Bounds on the spin states of a linear bridge between formally t₂g² and t₂g⁴ ions

The cluster has eight orbitals and 10 electrons, with model parameters in eV:
- ion A: orbitals xz, yz and xy at ε = −1, with xy raised by 0.3; U = 6, J = 1
- ligand L: orbitals x and y at ε = 0; no interaction
- ion B: orbitals xz, yz and xy at ε = −11, with yz raised by 0.3; U = 6, J = 1
Each atom has Σ εᵢnᵢ + U Σ nᵢ↑nᵢ↓, plus Kanamori's (U − 5J/2)nᵢnⱼ − 2J Sᵢ·Sⱼ + J(c†ᵢ↑c†ᵢ↓cⱼ↓cⱼ↑ + h.c.) for each pair of its orbitals. The hopping −t Σσ (c†ᵢσ cⱼσ + h.c.) has t = 0.7 for A(xz)–L(x), A(yz)–L(y), B(xz)–L(x) and B(yz)–L(y).

E(S) is this finite model's lowest energy with total spin S, measured from −19.7 eV, the rounded minimum without hopping. Which spin is lowest, and how much of the Hilbert space does a proof need?

Bounds are rounded outwards (lower ones down, upper ones up, after a tiny safety margin that can shift even round values). Unless stated otherwise, differences and percentages come from the printed numbers, and those marked ≤ are rounded up.

Write n(s) for an atom with n electrons and spin s. The atomic multiplets used below are
- A: 1(1/2) at −1; 2(1) at 1; 2(0) at 3; 3(1/2) at 9.256 and 11.344
- L: 0 for any filling
- B: 4(1) at −20.7; 4(0) at −18.7; 5(1/2) at −14.7 and −14.4; 6(0) at −5.4

Sort the states of spin S into classes by the multiplet on each atom. If a state's parts have lengths xₖ, then ⟨H⟩ ≥ Σ fₖxₖ² − 2Σ τₖₗxₖxₗ, where fₖ is class k's atomic energy and τₖₗ, for l < k, is the norm of the hopping between two classes. So this comparison matrix's lowest eigenvalue bounds E(S) from below. H also conserves the parity of the electron count in each of {A(xz), L(x), B(xz)}, {A(yz), L(y), B(yz)}, A(xy) and B(xy), so each parity sector can have its own matrix, and E(S) is at least the least of their bounds. Numerically a lowest state lies in (even, even, even, even) for S = 0, 1 and 2. There the matrix has 149 classes for S = 0, 123 classes for S = 1 and 31 classes for S = 2, of which the table lists the main ones.

class | A L B | f | τ to earlier rows, S = 0 | τ to earlier rows, S = 1 | τ to earlier rows, S = 2 | x² at the bound, S = 0 | true weight
1 | 2(1) 4(0) 4(1) | 0 | – | – | – | 0.959 | 0.960
2 | 2(0) 4(0) 4(1) | 2 | no such state | – | no such state | – | –
3 | 2(1) 4(0) 4(0) | 2 | no such state | – | no such state | – | –
4 | 1(1/2) 4(0) 5(1/2) | 4 | – | – | no such state | 0.0006 | 0.0006
5 | 1(1/2) 4(0) 5(1/2) | 4.3 | – | – | no such state | 0.0005 | 0.0005
6 | 2(1) 3(1/2) 5(1/2) | 6 | 0.700 to 1, 0.857 to 4 | 0.700 to 1, 0.700 to 3, 0.857 to 4 | 0.700 to 1 | 0.014 | 0.014
7 | 2(1) 3(1/2) 5(1/2) | 6.3 | 0.700 to 1, 0.857 to 5 | 0.700 to 1, 0.700 to 3, 0.857 to 5 | 0.700 to 1 | 0.012 | 0.012
8 | 3(1/2) 3(1/2) 4(1) | 8.256 | 0.794 to 1 | 0.794 to 1, 0.794 to 2 | 0.794 to 1 | 0.010 | 0.009
9 | 3(1/2) 3(1/2) 4(1) | 10.344 | 0.591 to 1 | 0.591 to 1, 0.591 to 2 | 0.591 to 1 | 0.003 | 0.003
10 | 3(1/2) 2(0) 5(1/2) | 14.256 | 0.842 to 6, 0.857 to 8 | 0.842 to 6, 0.857 to 8 | no such state | 0.0002 | 0.0001
11 | 3(1/2) 2(1) 5(1/2) | 14.256 | 0.281 to 6, 0.350 to 8 | 0.562 to 6, 0.700 to 8 | 0.562 to 6, 0.700 to 8 | 0.00003 | 0.00002
12 | 3(1/2) 2(0) 5(1/2) | 14.556 | 0.842 to 7, 0.857 to 8 | 0.842 to 7, 0.857 to 8 | no such state | 0.0002 | 0.0001
13 | 2(1) 2(0) 6(0) | 15.3 | no such state | 0.700 to 6, 0.700 to 7 | no such state | – | –
14 | 2(1) 2(1) 6(0) | 15.3 | 0.700 to 6, 0.700 to 7 | 0.700 to 6, 0.700 to 7 | 0.700 to 6, 0.700 to 7 | 0.0001 | 0.0001
the rest | … | … | … | … | … | 0.0006 | 0.0003

With their entries unrounded, the whole matrices' lowest eigenvalues are at least −0.27603, −0.30199 and −0.26550. Next, keep all states below a cut in f. Alone they give an upper bound. Keeping their coupling to the rest, whose own block is replaced by floors from its comparison matrix, gives a lower bound. For S = 0 the cuts keep 9, 10, 50, 163 and 402 of 1176 states. The last row is a verified diagonalization, and the others took 24 s in all.

method | E(0) | E(1) | E(2)
classes by charge alone | ≥ −0.5798 | ≥ −0.5798 | ≥ −0.4628
classes by multiplet | ≥ −0.2930 | ≥ −0.3615 | ≥ −0.2817
classes by multiplet and parity | ≥ −0.2761 | ≥ −0.3020 | ≥ −0.2655
cut at 1 eV | [−0.277, 0.001] | [−0.302, 0.001] | [−0.266, 0.001]
cut at 3 eV | [−0.277, 0.001] | [−0.302, 0.001] | [−0.266, 0.001]
cut at 6 eV | [−0.276, 0.001] | [−0.302, 0.001] | [−0.266, 0.001]
cut at 10 eV | [−0.2759, −0.2326] | [−0.2809, −0.2311] | [−0.2648, −0.2280]
cut at 16 eV | [−0.2733, −0.2706] | [−0.2704, −0.2681] | [−0.2642, −0.2629]
all states | [−0.27303, −0.27302] | [−0.27007, −0.27006] | [−0.26417, −0.26416]

For S = 0 the multiplet bound in the sector shown misses the last row's upper end by 0.00301 eV, or 1.1% of |E(0)|, which measures the gain from hopping. Making the true state's couplings between classes all negative accounts for 10% of the unrounded slack; that part is interference around loops of classes. The ground state is a singlet, as the same diagonalization puts the spins not shown at or above 1.934 eV, and the triplet is 2.95 to 2.97 meV higher. Given its upper bound, the rows down to the cut at 16 eV already exclude the other spins shown. Comparing the bounds by multiplet and parity with each other would wrongly favour S = 1. Successive intervals from S = 0 are in the ratio 1 : 1.99, where a Heisenberg coupling gives 1 : 2 and pure double exchange gives equal ones.

With every hopping scaled, the bound by multiplet and parity and a Lanczos vector give these brackets.

factor | E(0) | E(1) | E(2) | width/|E(0)|
0.25 | [−0.01688, −0.01686] | [−0.01697, −0.01685] | [−0.01684, −0.01682] | ≤0.12%
0.5 | [−0.06779, −0.06762] | [−0.0694, −0.0674] | [−0.06714, −0.06705] | 0.25%
1.5 | [−0.644, −0.623] | [−0.926, −0.608] | [−0.5867, −0.5804] | 3.4%
2 | [−1.347, −1.172] | [−2.238, −1.163] | [−1.366, −1.134] | 15%